Two qubits with XY exchange, and two modes with transverse and anisotropic coupling

With Pauli matrices X, Y, Z and untruncated oscillators a and b, in units of a's quantum,
H = 0.25(Z₁ + Z₂) − 0.5(X₁X₂ + Y₁Y₂) + a†a + 2b†b + 0.6X₂(a + a†) + [(0.4(X₁ − X₂) − 0.2i(Y₁ − Y₂))b† + h.c.].
Bound the ground energy E from below, by sums of squares and by constraints on the ground state's moments.

Bounds are rounded outwards (lower ones down, upper ones up). Gaps and percentages come from the printed numbers, unless stated otherwise.

H is real and commutes with Z₁Z₂(−1)^(a†a + b†b). A Ritz state with up to 8 quanta gives E ≤ −1.21245291, which is S ≈ 0.212 below the uncoupled level at −1.000. Dropping the squares A†A with A = 0.6X₂ + a and 2A†A with A = 0.2(X₁ − X₂) − 0.1i(Y₁ − Y₂) + b leaves −0.56 + 0.17(Z₁ + Z₂) − 0.34X₁X₂ − 0.46Y₁Y₂, so E ≥ −1.3600, a gap of 0.70 S.

Any other squares A†A may be dropped too, if what remains acts on the qubits alone. Letting A combine a, a†, b, b† and qubit operators of the same symmetry gives −1.2323, closing 87% of that gap. Further terms in A, the best pair first, with the runners-up in brackets:
Z₁Z₂a and Z₁Z₂a†: −1.2158, 98% closed (in their place, the pair with Y₁Y₂a would reach about −1.2162 and that with Z₂a −1.2249).
Z₂a and Z₂a†: −1.2146, 99% closed (in their place, the pair with Z₁b would reach about −1.2148 and that with Z₂b −1.2148).
Z₁a and Z₁a†: −1.2141, 99% closed (in their place, the pair with iX₁Y₂a would reach about −1.2141 and that with iY₁X₂a −1.2143).

Pruned and rounded, such a certificate is H = R + Σ Qᵢⱼvᵢ†vⱼ, with Q positive semidefinite and given by its lower triangle:
v = (X₁, iY₁, X₂, iY₂, X₁Z₂, b, Z₁a, Z₁a†, Z₂a, Z₂a†),
Q = [0.136; −0.11, 0.258; −0.128, 0.095, 0.129; 0.085, −0.28, −0.1, 0.556; 0.009, 0.015, −0.005, −0.092, 0.039; 0.4, −0.2, −0.4, 0.2, 0, 2; −0.014, 0.086, −0.012, −0.043, 0.038, 0, 0.203; −0.014, 0.048, 0.012, −0.043, −0.008, 0, −0.008, 0.016; −0.023, −0.111, −0.02, 0.539, −0.141, 0, 0.018, −0.002, 0.757; 0.023, −0.065, −0.02, 0.061, 0.007, 0, 0.002, −0.018, 0.008, 0.024].
Expanding reproduces H's terms with oscillators, for example:
X₂a: 0.539 + 0.061 = 0.6
X₁b: 0.4
iY₁b: 0.2
X₂b: −0.4
iY₂b: −0.2
a†a: 0.203 + 0.016 + 0.757 + 0.024 = 1
b†b: 2
X₁a: 0.086 + 0.048 − 0.141 + 0.007 = 0
iY₁a: 0.014 − 0.014 = 0
iY₂a: 0.02 − 0.02 = 0
What remains is R = −1.158 + 0.03Z₁ + 0.032Z₂ − 0.06(X₁X₂ − Y₁Y₂) + 0.066Z₁Z₂, whose lowest eigenvalue gives E ≥ −1.228. This short version closes 89% of the first gap.

Allowing every A that is linear in the oscillators is the same as minimizing ⟨H⟩ over moments of degree 2 with all ⟨A†A⟩ ≥ 0, and gives −1.2137. An eigenstate also has ⟨[H, O]⟩ = 0, which that optimum violates. Of the most violated cases, these four gain most, with shares from unrounded bounds:
[H, iY₁a] = −0.6iY₁X₂ + 0.5X₁a − iY₁a + Z₁X₂a − 0.8(Z₁ab + Z₁b†a) has the mean −0.021. Imposed alone, it closes 14% of what is left.
[H, X₁Z₂a] = −0.6iX₁Y₂ + iY₂a − X₁Z₂a + 0.5iY₁Z₂a − 1.2i(X₁Y₂a² + X₁Y₂a†a) + 0.4(X₁X₂ab − X₁X₂b†a + Z₁Z₂ab − Z₁Z₂b†a) + 0.8i(X₁Y₂ab + X₁Y₂b†a) has the mean −0.021. Imposed alone, it closes 13% of what is left.
[H, Z₁X₂a] = −0.6Z₁ + iY₁a − Z₁X₂a + 0.5iZ₁Y₂a − 0.4(X₁X₂ab − X₁X₂b†a + Z₁Z₂ab − Z₁Z₂b†a) − 0.8i(Y₁X₂ab + Y₁X₂b†a) has the mean 0.016. Imposed alone, it closes 13% of what is left.
[H, X₁a] = −0.6X₁X₂ − X₁a + 0.5iY₁a + iZ₁Y₂a + 0.4(Z₁ab − Z₁b†a) has the mean 0.015. Imposed alone, it closes 12% of what is left.
A ground state has ⟨O†[H, O]⟩ ≥ 0 as well, since O cannot lower its energy. The cases that limit the fourth moments are
O = a²: ⟨1.2X₂a†²a + 2a†²a²⟩ ≤ 0.
O = ab: ⟨0.4(X₁a†b†a − X₂a†b†a) − 0.2i(Y₁a†b†a − Y₂a†b†a) + 0.6X₂a†b†b + 3a†b†ab⟩ ≤ 0.
O = b²: ⟨0.8(X₁b†²b − X₂b†²b) − 0.4i(Y₁b†²b − Y₂b†²b) + 4b†²b²⟩ ≤ 0.

In the table O runs over the products whose commutator fits the degree, and ⟨Oᵢ†[H, Oⱼ]⟩ is a positive matrix.
constraints | moments | lower bound | gap/S | time
degree 2: squares | 65 | −1.2137 | 0.0059 | 20 ms
and [H, O] | 65 | −1.21275 | 0.0014 | 30 ms
and O†[H, O] | 65 | −1.21275 | 0.0014 | 50 ms
degree 4: squares alone | 291 | −1.2137 | 0.0059 | 0.3 s
and O†[H, O] for O = a², ab, b² | 291 | −1.2124610 | 3.8e-5 | 0.2 s
and [H, O] | 291 | −1.2124544 | 7.0e-6 | 0.3 s
and O†[H, O] | 291 | −1.21245292* | 4.7e-8 | 1 s
*Proved, but the solver was too inaccurate to tell whether these constraints give more.
Squares of degree 4 alone gain nothing, as their quartic terms cannot cancel. The solver's residuals are bounded with the ground state's ‖aᵏψ‖ ≤ 0.6ᵏ and ‖bᵏψ‖ ≤ 0.6ᵏ, which follow from taking those powers for O. Maximizing ⟨H⟩ under the last row's constraints gives E ≤ −1.2124528 with no trial state.

With ⟨H⟩ held below the Ritz bound, the sixth row encloses these moments of the equal mixture of ground states:
moment | first row's optimum (uncertified) | proved
⟨Z₁⟩ | −0.104 | [−0.1091, −0.1090]
⟨Z₂⟩ | −4e-4 | [−0.0036, −0.0034]
⟨X₁X₂⟩ | 0.986 | [0.9831, 0.9832]
⟨Y₁Y₂⟩ | 0.777 | [0.7784, 0.7785]
⟨X₂a⟩ | −0.395 | [−0.3884, −0.3883]
⟨X₁b⟩ | 0.006 | [0.0053, 0.0054]
⟨iY₁b⟩ | −0.002 | [0.0002, 0.0003]
⟨X₂b⟩ | 0.004 | [0.0036, 0.0037]
⟨iY₂b⟩ | 0.009 | [0.0086, 0.0087]